Bounds on the magnetization of the extended Hubbard model on the two-leg ladder at n = 1

Spin-½ electrons move on an infinite one-dimensional lattice with sites A and B in each cell. Each cell's bonds, with the far end's cell offset in brackets, are of two types:
  α (legs): A–A(1), B–B(1), with t = 1
  β (rungs): A–B, with t = 1.5
Each site has three bonds.

  H = Σ_bonds [−t T_ij + V q_i q_j] + Σ_sites (U/2) q_i²,

with T_ij = Σ_σ (c†_iσ c_jσ + h.c.) and q_i = n_i − 1. Here V = 3 and U = 6. There is n = 1 electron per site. Let m be twice the total Sᶻ per site, and e(m) the lowest energy per site at that m. How large can m be in a ground state, with and without a field term −b m?

Bounds are rounded outwards (lower ones down, upper ones up), and the lines' intercepts down; a tiny safety margin can shift even round values. Percentages come from the printed numbers, and the percentage of saturation is rounded up.

Lower bounds come from Anderson's argument. In a symmetry-averaged state equivalent terms have equal means, so one cell of H − 2bSᶻ has the same mean as any cluster operator h with the same total coefficient for each type of term. That mean is at least the lowest level of h over all particle numbers. All sites are equivalent. The coefficients are optimized on the sites A0 A1 B1 A2, and then on A0 B0 A1 B1 A2 B2 A3 B3, there with T_ij and S_i·S_j allowed on further pairs (S_i the spin at i), in 10 s a point. Sites are named by position, so B1 is site B of cell 1. Upper bounds are from matrix-product states of bond dimension up to 56. The gap between the two is given relative to the energy 1.944 that the lowest trial state gains over uncorrelated sites, filled at random so as to minimize just the on-site terms. These have energy 0.

At m = 1/4, with sites numbered from 1 as listed, the coefficients on four sites, at b = 1.94, round to
  h = −2(T_12 + T_24)/2 − 1.5 T_23 + 2.04(q_1² + q_4²)/2 + 3.18 q_2² + 0.78 q_3² + 6(q_1 q_2 + q_2 q_4)/2 + 3 q_2 q_3 − 1.34(Sᶻ_1 + Sᶻ_4)/2 − 4.54 Sᶻ_2 − 1.88 Sᶻ_3.
With 0, 1, 2, … electrons the lowest levels are about 15.00, 0.14, −4.579, −4.21, −4.576, −4.21, −4.579, 0.14, 15.00. The proved minimum gives e ≥ [−4.5793 + 1.94 × 0.5]/2 ≥ −1.805. A separate certificate, not shown, has less rounded coefficients, and its own minimum over all particle numbers gives −1.804.

At m = 3/4, the coefficients on four sites, at b = 2.48, round to
  h = −2(T_12 + T_24)/2 − 1.5 T_23 + 0.52(q_1² + q_4²)/2 + 4.98 q_2² + 0.5 q_3² + 6(q_1 q_2 + q_2 q_4)/2 + 3 q_2 q_3 − 2.78(Sᶻ_1 + Sᶻ_4)/2 − 4.96 Sᶻ_2 − 2.18 Sᶻ_3.
The levels are about 15.00, −1.80, −4.91, −4.60, −4.961, −4.60, −4.91, −1.80, 15.00. The proved minimum gives e ≥ [−4.9611 + 2.48 × 1.5]/2 ≥ −0.621.

The table's other lower bounds, including all those on 8 sites, come from separate certificates that are not shown. Unless stated otherwise, what follows uses the better lower bound in each row. Full polarization is m = 1. Each certificate holds at every m, as a line of slope b below e(m).
m | lower bound, 4 sites | lower bound, 8 sites | upper bound | gap | the better bound's line
0 | −2.098 | −1.949 | −1.944 | 0.26% | −1.949
1/4 | −1.804 | −1.475 | −1.241 | 12% | −1.967 + 1.966m
1/3 | −1.630 | −1.311 | −1.030 | 14% | −1.967 + 1.966m
1/2 | −1.241 | −0.984 | −0.816 | 8.6% | −1.967 + 1.966m
2/3 | −0.828 | −0.656 | −0.594 | 3.2% | −1.967 + 1.966m
3/4 | −0.621 | −0.492 | −0.456 | 1.9% | −1.967 + 1.966m
The fully polarized state is a single product state, with e(1) = 0 exactly.

Without a field, no line may lie above a trial energy at the ground state's m. Here the state with m = 0 reaches −1.944, so m ≤ (−1.944 + 1.967)/1.966 ≤ 0.02. That is 2% of saturation at most. By convexity and spin reversal e(0) is the minimum, so full polarization costs at least 0.000 + 1.944 = 1.944 and at most 0.000 + 1.949 = 1.949 per site. To beat the state with m = 0, saturation needs b ≥ (0.000 + 1.944) ≥ 1.944.

In a field, m minimizes e − bm. A line a + sm and a trial value Φ of e − bm then require a + (s − b)m ≤ Φ.
  At b = 0.4 the state with m = 0 reaches −1.944, so m ≤ (−1.944 + 1.967)/(1.966 − 0.4) ≤ 0.02.
  At b = 0.8 the state with m = 0 reaches −1.944, so m ≤ (−1.944 + 1.967)/(1.966 − 0.8) ≤ 0.02.
  At b = 1.2 the state with m = 0 reaches −1.944, so m ≤ (−1.944 + 1.967)/(1.966 − 1.2) ≤ 0.04.
  At b = 1.6 the state with m = 0 reaches −1.944, so m ≤ (−1.944 + 1.967)/(1.966 − 1.6) ≤ 0.07.

Convexity also brackets the field that holds a given m between chords:
  m = 1/4: b ≥ (−1.475 + 1.944)/0.25 ≥ 1.87 and b ≤ (0.000 + 1.475)/0.75 ≤ 1.97
  m = 1/3: b ≥ (−1.311 + 1.944)/(1/3) ≥ 1.89 and b ≤ (0.000 + 1.311)/(2/3) ≤ 1.97
  m = 1/2: b ≥ (−0.984 + 1.944)/0.5 ≥ 1.92 and b ≤ (0.000 + 0.984)/0.5 ≤ 1.97
  m = 2/3: b ≥ (−0.656 + 1.944)/(2/3) ≥ 1.93 and b ≤ (0.000 + 0.656)/(1/3) ≤ 1.97
  m = 3/4: b ≥ (−0.492 + 1.944)/0.75 ≥ 1.93 and b ≤ (0.000 + 0.492)/0.25 ≤ 1.97